Ground state of 28 particles with the inverse-cube repulsion 1/r³ in a hard-walled disc

28 identical classical particles are confined to the disc ρ ≤ 1 in 2 dimensions. Each of the 378 pairs adds v = 1/r³, with r the straight-line distance. Enclose the lowest energy E₀ over all configurations.

Bounds are rounded outwards (lower ones down, upper ones up). Gaps come from the printed bounds, and shares of the gap are rounded so that they add up.

The tangent in r² at r = 1.44 gives v ≥ 0.83724 − 0.24226r² (rounded outwards). All points lie in a ball of squared radius 1, so Σ_pairs r² ≤ 784, and E₀ ≥ 126. A regular 28-gon at ρ = 1 has the distances 0.224, 0.445, 0.661, 0.868, 1.064, 1.247, 1.414, 1.564, 1.693, 1.802, 1.888, 1.95, 1.987, 2. Unrounded, they give v = 89.1, 11.3, 3.47, 1.53, 0.830, 0.516, 0.354, 0.262, 0.206, 0.171, 0.149, 0.135, 0.127, 0.125, so E₀ ≤ 3030.

The best of 600 numerical descents (one mirror line), with its particles grouped by ρ, and with distances and energies from the unrounded positions:
particles | ρ | azimuths φ (°) | nearest r | Σv within
3 | 0.239 | 74 195 313 | 0.39 to 0.41 | 42.15
8 | 0.58 to 0.62 | 8 51 97 141 185 232 276 324 | 0.39 to 0.44 | 103.77
17 | 1 | 0 21 42 64 85 106 128 149 170 191 212 233 254 275 296 317 339 | 0.364 | 421.12
Pairs between rows add 156.92 (1 with 2), 58.20 (1 with 3), 365.13 (2 with 3). The total, verified and rounded up, gives E₀ ≤ 1147.3.

Let K(x, x′) = Σ_m K_m(ρ, ρ′) cos m(φ − φ′). If each K_m is a positive semidefinite form in a few functions of ρ, then Σ_ij K, with i = j included, is a sum of squares. Subtracting it and sharing the one-body terms among the pairs gives E₀ ≥ 378 min [v − 2K(x, x′) + W(x) + W(x′)] with W = −K(x, x)/27. With functions adapted to the trial configuration above, a semidefinite program picks K at sampled positions, and the minimum is then bounded rigorously on small cells that cover all positions. Its dual, the relaxed optimum, is a pair distribution that no configuration need have. The table gives its (uncertified) particle count and mean ρ in zones cut midway between the rows above. Gaps are relative to 28a|v′(a)| = 1727, with a = 0.365 the median nearest distance.
functions for m = 0, 1, … | relaxed optimum | lower bound | gap | seconds
4 2 2 1 1 | 1.72 at 0.26, 1.01 at 0.53, 25.27 at 1 | 518 | 36% | 7.7
5 3 3 2 2 1 1 1 | 1.13 at 0.17, 5.79 at 0.51, 21.08 at 1 | 853 | 17% | 9.2
6 5 4 4 3 3 2 2 2 1 1 1 1 | 2 at 0.2, 8.23 at 0.57, 17.77 at 1 | 1111.5 | 2.1% | 10
8 7 6 6 5 5 4 4 4 3 3 3 2 2 1 1 1 1 1 | 2.8 at 0.23, 8.42 at 0.6, 16.78 at 1 | 1142.2 | 0.30% | 21
11 9 9 8 8 7 7 6 6 6 5 5 4 4 4 3 3 3 2 2 2 1 1 1 1 1 | 2.75 at 0.23, 8.35 at 0.6, 16.9 at 1 | 1142.7 | 0.27% | 43

A harmonic costs nothing on a thin ring where its own sum vanishes. On the trial's largest row, the unrounded angles give Σ_ij cos m(φ − φ′) = 0.002, 8×10⁻⁵, 0.003, 0.0006, 0.01, 0.0004, 0.0004, 0.03, 0.03, 0.001, 0.002, 0.03, 0.01, 0.07 for m = 1 to 14. Of the best kernel's gap of 4.6 (with shares from unrounded values), 22% is the trial's Σ_ij K, led by m = 0 (5%) and m = 8 (4%). Passing from sampled positions to whole cells loses 56%, and the rest is pairs above the minimum.

The number n of particles with ρ < 0.40625 is 3 in the trial and 2.75 in the best kernel's relaxed optimum. Once n is fixed, pairs with two, one or no particles there can have separate minima. For n = 3 a new kernel gives 3 × 3.8135 + 75 × 3.0664 + 300 × 3.0034 ≥ 1142.4. One more kernel is made for n = 0 to 2 together and one for n = 4 to 28 together (63 s in all), and each n takes the best bound from any kernel, the earlier ones included:
n | E, at least
0 | 1160.4
1 | 1153.7
2 | 1145.4
3 | 1142.7
4 | 1150.1
5 | 1160.2
6 to 28 | 1170.5
Bounds above 1147.3 rule out all but n = 2 and 3 for a ground state. In all, 1142.7 ≤ E₀ ≤ 1147.3, a gap of 0.27% against the tangent's 59%.